Thermal magnetization of the spin-½ anisotropic XY ferromagnet in a field on the square lattice with two types of bond at T = 6

The infinite square lattice has a site at each integer (x,y). Sites that differ by (1,0) share a bond of type 1, and those that differ by (0,1) share a bond of type 2. Each site has Pauli matrices X, Y, Z, and H is the sum of −2 XᵢXⱼ − YᵢYⱼ over bonds of type 1, −XᵢXⱼ − (1/2) YᵢYⱼ over bonds of type 2 and −2 Zᵢ over sites. Bound ⟨Z₁⟩, where spin 1 is on the site at (0,0), in any equilibrium state at temperature T = 6 that has all of H's symmetries.

Bounds are rounded outwards (lower ones down, upper ones up), unless marked "about". Gaps come from the printed numbers.

In equilibrium no local operator a can lower the free energy, which gives the energy–entropy balance ⟨a†[H,a]⟩/T ≥ ⟨a†a⟩ ln(⟨a†a⟩/⟨aa†⟩). The right side is convex, and so at least its tangent (1 + t)⟨a†a⟩ − c⟨aa†⟩ whenever c ≥ eᵗ.

Number the nearby sites 2 = (1,0), 3 = (−1,0), 4 = (0,1), 5 = (0,−1), 6 = (2,0), 7 = (1,1), 8 = (1,−1). Then [H, X₁] = 2iZ₁Y₂ + 2iZ₁Y₃ + iZ₁Y₄ + iZ₁Y₅ − 4iY₁ and [H, Z₁] = 4iY₁X₂ + 4iY₁X₃ − 2iX₁Y₂ − 2iX₁Y₃ + 2iY₁X₄ + 2iY₁X₅ − iX₁Y₄ − iX₁Y₅, and so on. Symmetry, with complex conjugation, reduces the averages needed below to m₁ = ⟨Z₁⟩, m₂ = ⟨X₁X₂⟩, m₃ = ⟨Y₁Y₂⟩, m₄ = ⟨Y₁Y₄⟩, m₅ = ⟨X₁X₄⟩, m₆ = ⟨Z₁Z₂⟩, m₇ = ⟨Z₁Y₂Y₃⟩, m₈ = ⟨Z₁Y₂Y₄⟩, m₉ = ⟨Z₁X₂X₃⟩ and m₁₀ = ⟨Z₁X₂X₄⟩. Each inequality is scaled to whole numbers.

For a lower bound:
a = X₂ + iY₂ has ⟨a†a⟩ = 2 − 2m₁, ⟨aa†⟩ = 2 + 2m₁ and ⟨a†[H,a]⟩ = −8 + 8m₁ + 8m₂ + 4m₃ + 2m₄ + 4m₅, and with t = 1/2, c = 5/3 gives −3 + 23m₁ + 4m₂ + 2m₃ + m₄ + 2m₅ ≥ 0.
As no m exceeds 1 in size, m₁ ≥ −6/23, about −0.261.

For an upper bound:
a = X₂ − iY₂ + X₁ − iY₁ has ⟨a†a⟩ = 4 + 4m₁ + 2m₂ + 2m₃, ⟨aa†⟩ = 4 − 4m₁ + 2m₂ + 2m₃ and ⟨a†[H,a]⟩ = 16 + 4m₁ + 24m₂ + 16m₃ + 4m₄ + 8m₅ − 12m₆ − 4m₇ − 4m₈ − 8m₉ − 8m₁₀, and with t = 1, c = 11/4 gives 34 − 110m₁ + 33m₂ + 25m₃ + 4m₄ + 8m₅ − 12m₆ − 4m₇ − 4m₈ − 8m₉ − 8m₁₀ ≥ 0.
a = X₂ − iY₂ − X₁ + iY₁ has ⟨a†a⟩ = 4 + 4m₁ − 2m₂ − 2m₃, ⟨aa†⟩ = 4 − 4m₁ − 2m₂ − 2m₃ and ⟨a†[H,a]⟩ = 16 + 28m₁ + 8m₂ + 4m₄ + 8m₅ + 12m₆ + 4m₇ + 4m₈ + 8m₉ + 8m₁₀, and with t = 3/2, c = 9/2 gives 16 − 35m₁ − 4m₂ − 6m₃ + m₄ + 2m₅ + 3m₆ + m₇ + m₈ + 2m₉ + 2m₁₀ ≥ 0.
Added with weights 1, 4, these make 98 − 250m₁ + 17m₂ + m₃ + 8m₄ + 16m₅ ≥ 0. As no m exceeds 1 in size, m₁ ≤ 14/25, about 0.560.

Imposing this for every a on k connected sites, at 12 equally spaced t up to ±1.375, with stationarity and positive density matrices on k + 1 sites, is a semidefinite program. Gaps are relative to the last interval's midpoint, 0.270.
k | shapes of k sites | unknown averages | m₁ ≥ | m₁ ≤ | gap | time
1 | 1 | 7 | −0.169 | 0.517 | 254% | 0.1 s
2 | 2 | 33 | 0.105 | 0.421 | 117% | 0.3 s
3 | 3 | 241 | 0.158 | 0.381 | 83% | 8 s

At k = 3, the range is [−0.975, 0.975] without the balance inequalities, [0.132, 0.588] with only the negative t, [0.150, 0.381] with only the positive t, and [0.150, 0.391] with four t up to ±1.125. Leaving out stationarity gives [0.155, 0.385]. At other temperatures, with the t spaced to suit, it is [0.075, 0.090] at T = 24, [0.128, 0.189] at T = 12, [0.099, 0.593] at T = 3 and [0.071, 0.724] at T = 3/2.